A one-particle bond with moving nuclei: masses 1000, 1000 and 1 and charges 1/2, 1/2 and −1

In the 3D continuum (ħ = 1), three particles with masses 1000, 1000 and 1 and charges 1/2, 1/2 and −1 have
H = p₁²/2000 + p₂²/2000 + p₃²/2 + 1/(4r₁₂) − 1/(2r₁₃) − 1/(2r₂₃).
E is the bottom of the spectrum at zero total momentum, with no exchange symmetry imposed.

Final and intermediate bounds are rounded outwards (lower ones down, upper ones up) unless uncertified, with their coefficients and those of P rounded in the safe direction. Gaps come from the printed bounds.

1. Trial states. Any state's mean energy bounds E from above. With R = r₁₂, take ψ² = Rⁿ exp(−r₁₃ − r₂₃ − (b − 1)R). Integrating out particle 3 leaves R the weight (3 + 3R + R²)Rⁿ⁺²e^(−bR), and a factor 1/r₁₃ replaces the bracket by 3 + 3R. Below, the integrals are in units of n!/bⁿ⁺¹. By parts, ψ = e^(−F) has ⟨pᵢ²⟩ = ⟨∇ᵢ²F⟩/2. With ⟨1/r₂₃⟩ = ⟨1/r₁₃⟩, that gives ⟨p₃²⟩ = ⟨1/r₁₃⟩ and ⟨p₁²⟩ = ⟨p₂²⟩ = ⟨2/r₁₃ + 2(b − 1)/R − n/R²⟩/4. The kinetic energy is T = 0.5005⟨1/r₁₃⟩ + (2(b − 1)⟨1/R⟩ − n⟨1/R²⟩)/4000, and the net attraction is V = ⟨1/r₁₃⟩ − (1/4)⟨1/R⟩. The best dilation gives −V²/(4T). A scan up to n = 24 suggests the last of these:
n = 0, b = 1.76: the norm is 6/1.76² + 18/1.76³ + 24/1.76⁴ ≈ 7.739930, and ⟨1/r₁₃⟩ ≈ (6/1.76² + 18/1.76³)/7.739930 ≈ 0.676836 and ⟨1/R⟩ ≈ (3/1.76 + 6/1.76² + 6/1.76³)/7.739930 ≈ 0.612678.
So T ≤ 0.33899, V ≥ 0.52366 and E ≤ −0.52366²/(4·0.33899) ≤ −0.20223.
n = 8, b = 6.8: the norm is 270/6.8² + 2970/6.8³ + 11880/6.8⁴ ≈ 20.8409, and ⟨1/r₁₃⟩ ≈ (270/6.8² + 2970/6.8³)/20.8409 ≈ 0.73340, ⟨1/R⟩ ≈ (27/6.8 + 270/6.8² + 990/6.8³)/20.8409 ≈ 0.62177 and ⟨1/R²⟩ ≈ (3 + 27/6.8 + 90/6.8²)/20.8409 ≈ 0.42786.
So T ≤ 0.36802, V ≥ 0.57795 and E ≤ −0.57795²/(4·0.36802) ≤ −0.22690.
n = 24, b = 16.5: the norm is 1950/16.5² + 52650/16.5³ + 491400/16.5⁴ ≈ 25.51283, and ⟨1/r₁₃⟩ ≈ (1950/16.5² + 52650/16.5³)/25.51283 ≈ 0.740139, ⟨1/R⟩ ≈ (75/16.5 + 1950/16.5² + 17550/16.5³)/25.51283 ≈ 0.612038 and ⟨1/R²⟩ ≈ (3 + 75/16.5 + 650/16.5²)/25.51283 ≈ 0.389332.
So T ≤ 0.37285, V ≥ 0.58712 and E ≤ −0.58712²/(4·0.37285) ≤ −0.23113.

2. Fixed nuclei, from below. Dropping p₁² and p₂² can only lower E (Brattsev and Epstein). With r₁ and r₂ for r₁₃ and r₂₃, in units of length 2, E is at least 1/4 times the least value of ε + 0.5/R, where ε is the lowest level of h = −∇²/2 − 1/r₁ − 1/r₂ with centres R apart. Put ξ = (r₁ + r₂)/R, η = (r₂ − r₁)/R, x = η² and ψ = (ξ + c)^σ·e^(−pξ)P(x), with σ = 2R/(2p) − 1. Then hψ/ψ + 2p²/R² = (GP/P − f)/(2r₁r₂), where y = 1/(ξ + c),
f = σ[2pc + σ + 1 − 2(p(c² − 1) + cσ)y + (σ − 1)(c² − 1)y²] and GP = (1 − x)(p²P − 2P′ − 4xP″) + 4xP′.
By Barta's inequality, P > 0 and GP ≥ P·max f prove that h is at least −2p²/R². P comes from the power series, and a polynomial is nonnegative on [0, 1] if its coefficients' running sums are.
R = 0.78, p = 0.692: σ = 1.56/1.384 − 1 ≈ 0.12717, and c = 0.93 gives f ≤ 0.3071 − 0.0063y + 0.0150y² ≤ 0.3079 for 0 < y ≤ 1/1.93. P = 1 + 0.085x has GP − 0.3079P = 0.000964 + 0.04566794x − 0.04070344x² ≥ 0. So R²ε ≥ −0.957728.
R = 1.4, p = 1.14: σ = 2.8/2.28 − 1 ≈ 0.22807, and c = 0.9 gives f ≤ 0.749 + 0.006y + 0.034y² ≤ 0.762 for 0 < y ≤ 1/1.9. P = 1 + 0.26x has GP − 0.762P = 0.0176 + 0.400176x − 0.337896x² ≥ 0. So R²ε ≥ −2.5992.
R = 2.9, p = 1.99: σ = 5.8/3.98 − 1 ≈ 0.45729, and c = 0.9 gives f ≤ 2.305 − 0.030y + 0.048y² ≤ 2.305 for 0 < y ≤ 1/1.9. P = 1 + 0.82x + 0.19x² has GP − 2.305P = 0.0151 + 0.037082x + 0.867187x² − 0.752419x³ ≥ 0. So R²ε ≥ −7.9202.

3. Between those distances. R²ε is concave, since in units of R the operator R²h is linear in R. So it lies above its chords, and for U = ε + 0.5/R:
R ≤ 0.50: the united atom gives R²ε ≥ −2R², and U ≥ −1.
0.50 to 0.78: R²ε ≥ 0.317 − 1.635R, so U ≥ 0.317/R² − 1.135/R ≥ −1.016, with the minimum at R ≈ 0.559.
0.78 to 1.4: R²ε ≥ 1.107 − 2.648R, so U ≥ 1.107/R² − 2.148/R ≥ −1.042, with the minimum at R ≈ 1.03.
1.4 to 2.9: R²ε ≥ 2.368 − 3.548R, so U ≥ 2.368/R² − 3.048/R ≥ −0.981, with the minimum at R ≈ 1.55.
R ≥ 2.9: ε rises with R (Lieb and Simon), so U ≥ −7.9202/2.9² ≥ −0.942.
So E ≥ −(1/4)·1.042 = −0.2605.

Result: −0.2605 ≤ E ≤ −0.23113. The gap is 12.7% of the trial state's total binding, 0.23113. The continuum starts with the atom of particles 1 and 3, at −(1000/1001)·(1/2)²/2 = −125/1001. So the system is bound by at least 0.10625, against 0.07735 from n = 0. The exact fixed-nucleus curve, which guided each R and p, would give −0.238 as the lower bound (uncertified).

Second case. Three particles with masses 1000, 1000 and 1 and charges 2/3, 2/3 and −1 have
H = p₁²/2000 + p₂²/2000 + p₃²/2 + 4/(9r₁₂) − 2/(3r₁₃) − 2/(3r₂₃).

1. Trial states. The kinetic energy is T = 0.5005⟨1/r₁₃⟩ + (2(b − 1)⟨1/R⟩ − n⟨1/R²⟩)/4000, and the net attraction is V = (4/3)⟨1/r₁₃⟩ − (4/9)⟨1/R⟩. The best dilation gives −V²/(4T). A scan up to n = 24 suggests the last of these:
n = 0, b = 1.5: the norm is 6/1.5² + 18/1.5³ + 24/1.5⁴ ≈ 12.74074, and ⟨1/r₁₃⟩ ≈ (6/1.5² + 18/1.5³)/12.74074 ≈ 0.62791 and ⟨1/R⟩ ≈ (3/1.5 + 6/1.5² + 6/1.5³)/12.74074 ≈ 0.50581.
So T ≤ 0.31440, V ≥ 0.61240 and E ≤ −0.61240²/(4·0.31440) ≤ −0.2982.
n = 8, b = 5.7: the norm is 270/5.7² + 2970/5.7³ + 11880/5.7⁴ ≈ 35.60183, and ⟨1/r₁₃⟩ ≈ (270/5.7² + 2970/5.7³)/35.60183 ≈ 0.683885, ⟨1/R⟩ ≈ (27/5.7 + 270/5.7² + 990/5.7³)/35.60183 ≈ 0.516627 and ⟨1/R²⟩ ≈ (3 + 27/5.7 + 90/5.7²)/35.60183 ≈ 0.295123.
So T ≤ 0.34291, V ≥ 0.68223 and E ≤ −0.68223²/(4·0.34291) ≤ −0.3393.
n = 24, b = 14: the norm is 1950/14² + 52650/14³ + 491400/14⁴ ≈ 41.92784, and ⟨1/r₁₃⟩ ≈ (1950/14² + 52650/14³)/41.92784 ≈ 0.694915, ⟨1/R⟩ ≈ (75/14 + 1950/14² + 17550/14³)/41.92784 ≈ 0.517601 and ⟨1/R²⟩ ≈ (3 + 75/14 + 650/14²)/41.92784 ≈ 0.278418.
So T ≤ 0.34950, V ≥ 0.69650 and E ≤ −0.69650²/(4·0.34950) ≤ −0.3470.

2. Fixed nuclei, from below. With r₁ and r₂ for r₁₃ and r₂₃, in units of length 3/2, and since 2/3 > 0.666, E is at least 4/9 times the least value of ε + 0.666/R, where ε is the lowest level of h = −∇²/2 − 1/r₁ − 1/r₂ with centres R apart.
R = 0.88, p = 0.768: σ = 1.76/1.536 − 1 ≈ 0.14583, and c = 0.93 gives f ≤ 0.3755 − 0.0092y + 0.0169y² ≤ 0.3755 for 0 < y ≤ 1/1.93. P = 1 + 0.107x has GP − 0.3755P = 0.000324 + 0.075108668x − 0.063111168x² ≥ 0. So R²ε ≥ −1.179648.
R = 1.7, p = 1.31: σ = 3.4/2.62 − 1 ≈ 0.29771, and c = 0.9 gives f ≤ 1.089 − 0.011y + 0.040y² ≤ 1.095 for 0 < y ≤ 1/1.9. P = 1 + 0.3105x + 0.0283x² has GP − 1.095P = 0.0001 + 0.00015155x + 0.05072808x² − 0.04856563x³ ≥ 0. So R²ε ≥ −3.4322.
R = 3.4, p = 2.25: σ = 6.8/4.5 − 1 ≈ 0.51111, and c = 0.9 gives f ≤ 2.843 − 0.033y + 0.048y² ≤ 2.843 for 0 < y ≤ 1/1.9. P = 1 + 1.1x + 0.33x² has GP − 2.843P = 0.0195 + 0.01895x + 1.763685x² − 1.670625x³ ≥ 0. So R²ε ≥ −10.125.

3. Between those distances. R²ε is concave, since in units of R the operator R²h is linear in R. So it lies above its chords, and for U = ε + 0.666/R:
R ≤ 0.58: the united atom gives R²ε ≥ −2R², and U ≥ −0.852.
0.58 to 0.88: R²ε ≥ 0.307 − 1.690R, so U ≥ 0.307/R² − 1.024/R ≥ −0.854, with the minimum at R ≈ 0.600.
0.88 to 1.7: R²ε ≥ 1.238 − 2.748R, so U ≥ 1.238/R² − 2.082/R ≥ −0.876, with the minimum at R ≈ 1.19.
1.7 to 3.4: R²ε ≥ 3.260 − 3.937R, so U ≥ 3.260/R² − 3.271/R ≥ −0.821, with the minimum at R ≈ 1.99.
R ≥ 3.4: ε rises with R (Lieb and Simon), so U ≥ −10.125/3.4² ≥ −0.876.
So E ≥ −(4/9)·0.876 = −146/375 ≥ −0.3894.

Result: −0.3894 ≤ E ≤ −0.3470. The gap is 12.2% of the trial state's total binding, 0.3470. The continuum starts with the atom of particles 1 and 3, at −(1000/1001)·(2/3)²/2 = −2000/9009. So the system is bound by at least 0.1249, against 0.0761 from n = 0. The exact fixed-nucleus curve would give −0.360 as the lower bound (uncertified).